The 5dπ level of LiHe⁴⁺ at R = 12 bohr

An electron in ℝ³ has H = −½Δ − 3/r_A − 2/r_B in atomic units, with A and B fixed 12 apart. In ξ = (r_A+r_B)/12 and η = (r_B−r_A)/12, 5dπ has axial angular momentum m = 1, 2 nodes in ξ and one node in η. We enclose the 5dπ eigenvalue E.

Bounds are rounded outwards (lower ones down, upper ones up). Gaps and percentages come from the printed numbers, unless stated otherwise.

At R = 0 the level is the 5d state of charge 5, at −1/2. 4pπ and 5dπ never cross, so at large R they end at −9/32 (n = 4 on A) and −9/50 (n = 5 on A), 5dπ with parabolic numbers n₁ = 2, n₂ = 1.

With E = −(1/72)p², 2r_Ar_B(H−E) splits into
X = −∂(ξ²−1)∂ + 1/(ξ²−1) + p²(ξ²−1) − 60ξ on ξ > 1 and Y = −∂(1−η²)∂ + 1/(1−η²) + p²(1−η²) − 12η on |η| < 1.
Let α be X's third eigenvalue, and β Y's second. Both grow with p, and they cancel at the p of 5dπ. So any p and λ with α ≥ λ ≥ −β prove E ≥ −(1/72)p², and the reverse inequalities prove the reverse.

For a lower bound take p = 4.78 and λ = −21.8, and put ν = 60/2p = 1500/239 and x = 9.56(ξ−1). Expand in Laguerre functions, f = √x e^(−x/2) Σ cₖLₖ⁽¹⁾(x), whose squared norms go as the binomials C(k+1,1). X is the diagonal 19.12(k+1) − ν(ν−1) − 60, plus D†D with D = x d/dx + x/2 − 1261/239, minus 4.78/(x+19.12). D†D is a sum of squares that link neighbouring k. The last term is −1/4 plus more squares, since f²x/(x+19.12) is the minimum of (f−d)² + xd²/19.12 over a second series d with coefficients dₖ. Dropping the squares that reach k ≥ 5 can only lower X + 21.8. It leaves a diagonal tail ≥ 43.1 and this form, exact in the proof and rounded here:
−52.44c₀² − 66.65c₁² − 42.61c₂² + 19.66c₃² + 120.2c₄² + (4.776c₀ + 2c₁)² + 2(3.776c₁ + 3c₂)² + 3(2.776c₂ + 4c₃)² + 4(1.776c₃ + 5c₄)² + 0.25(c₀ − d₀)² + 0.5(c₁ − d₁)² + 0.75(c₂ − d₂)² + (c₃ − d₃)² + 1.25(c₄ − d₄)² + 0.02615(d₀ − d₁)² + 0.07845(d₁ − d₂)² + 0.1569(d₂ − d₃)² + 0.2615(d₃ − d₄)².
Gaussian elimination, here and below on the exact form, gives the pivots 0.276 (d₀), −29.6 (c₀), 0.602 (d₁), −31.0 (c₁), 0.975 (d₂), 15.2 (c₂), 1.39 (d₃), 7.79 (c₃), 1.46 (d₄), 59.2 (c₄). Each negative one counts an eigenvalue under λ, and with 2 negative pivots, α ≥ −21.8.

On series Σ (2l+1)uₗPₗ⁽¹⁾(η) of associated Legendre functions, Y − 21.8 has the form Σ C(l+1,2)[(2l+1)(l²+l−33.8)uₗ² + 12(l+2)(uₗ−uₗ₊₁)² + 22.8484(l+2)(l+3)(uₗ−uₗ₊₂)²/(2l+3)]. Dropping the squares that reach l ≥ 8 leaves a tail ≥ 38.2 and this symmetric 7×7 band matrix:
l | diagonal | to l+1 | to l+2 | pivot
1 | −4.564 | −36 | −54.84 | −4.56
2 | −41.16 | −144 | −195.8 | 243
3 | 100.2 | −360 | −457.0 | 416
4 | 906.2 | −720 | −872.4 | 709
5 | 3286 | −1260 | −1476 | 1743
6 | 6387 | −2016 | – | 2232
7 | 12816 | – | – | 4472
With one negative pivot, β ≥ 21.8 and E ≥ −(1/72)(4.78)² ≥ −0.3174.

For an upper bound keep every square, but set the coefficients with k ≥ 5 or l ≥ 8 to zero, which can only raise α and β. At p = 4.75, λ = −22.2 and ν = 120/19, X + 22.2 gives
−52.62c₀² − 67.25c₁² − 43.87c₂² + 17.51c₃² + 116.9c₄² + (4.816c₀ + 2c₁)² + 2(3.816c₁ + 3c₂)² + 3(2.816c₂ + 4c₃)² + 4(1.816c₃ + 5c₄)² + 5(0.8158c₄)² + 0.25(c₀ − d₀)² + 0.5(c₁ − d₁)² + 0.75(c₂ − d₂)² + (c₃ − d₃)² + 1.25(c₄ − d₄)² + 0.02632(d₀ − d₁)² + 0.07895(d₁ − d₂)² + 0.1579(d₂ − d₃)² + 0.2632(d₃ − d₄)² + 0.3947d₄²,
with pivots 0.276 (d₀), −29.4 (c₀), 0.603 (d₁), −30.9 (c₁), 0.977 (d₂), 15.0 (c₂), 1.39 (d₃), 3.09 (c₃), 1.85 (d₄), −205 (c₄), so α < −22.2. Y − 22.2 gives Σ C(l+1,2)[(2l+1)(l²+l−34.2)uₗ² + 12(l+2)(uₗ−uₗ₊₁)² + 22.5625(l+2)(l+3)(uₗ−uₗ₊₂)²/(2l+3)]:
l | diagonal | to l+1 | to l+2 | pivot
1 | −6.45 | −36 | −54.15 | −6.45
2 | −49.61 | −144 | −193.4 | 151
3 | 77 | −360 | −451.3 | 366
4 | 856.9 | −720 | −861.5 | 542
5 | 3196 | −1260 | −1458 | 1096
6 | 8541 | −2016 | – | 452
7 | 18998 | – | – | −52939
With 2 negative pivots, β < 22.2 and E < −0.3133.

Keeping N Laguerre and L Legendre terms, and tuning p, gives these bounds on E. The spreads are the distances between the two bounds on α, and on β, at the true p.
N | L | α spread | β spread | lower | upper | gap/(−E) | time
0 | 0 | – | – | −0.639 | none | – | 5 ms
4 | 3 | 0.6 | 17 | −0.422 | −0.299 | 39% | 8 ms
4 | 5 | 0.6 | 5 | −0.337 | −0.310 | 8.6% | 9 ms
5 | 7 | 0.004 | 0.3 | −0.3161 | −0.3143 | 0.57% | 9 ms
5 | 9 | 0.004 | 0.004 | −0.314517 | −0.314479 | 0.012% | 10 ms
6 | 11 | 8×10⁻⁷ | 2×10⁻⁵ | −0.314487888 | −0.314487790 | 3.1×10⁻⁵% | 10 ms
6 | 13 | 8×10⁻⁷ | 4×10⁻⁸ | −0.3144877982 | −0.3144877941 | 1.3×10⁻⁶% | 10 ms
The first row, with no squares, solves 12p + 30/p − 900/p² = 66.25. With long cuts but one whole group of squares omitted, the bound is −0.443 without p²(1−η²) (41% too low), −0.422 without 12(1−η) (34% too low), −0.377 without D†D (20% too low) and −0.31476 without the differences of the dₖ (0.087% too low).

Uncertified, the eigenfunctions of X and Y for 5dπ have ⟨ξ⟩ = 1.673, ⟨ξ²⟩ = 3.125, ⟨η⟩ = 0.294 and ⟨η²⟩ = 0.300. So ⟨1/r_A⟩ = (1/6)(1.673 + 0.294)/(3.125 − 0.300) = 0.116, ⟨1/r_B⟩ = (1/6)(1.673 − 0.294)/(3.125 − 0.300) = 0.0814. Their unrounded values give ⟨−½Δ⟩ = 0.197 and, by the virial theorem, dE/dR = 0.0098.

Stretching LiHe⁴⁺ in 5dπ, cuts that reach a gap of 0.01% before rounding give:
R | p | N | L | E
6 | 2.7 | 5 | 7 | [−0.40664, −0.40663]
12 | 4.8 | 5 | 10 | [−0.31450, −0.31448]
20 | 7.3 | 5 | 12 | [−0.26653, −0.26650]
30 | 10 | 5 | 14 | [−0.24049, −0.24046]
50 | 16 | 5 | 18 | [−0.21779, −0.21777]
100 | 32 | 5 | 25 | [−0.19947, −0.19946]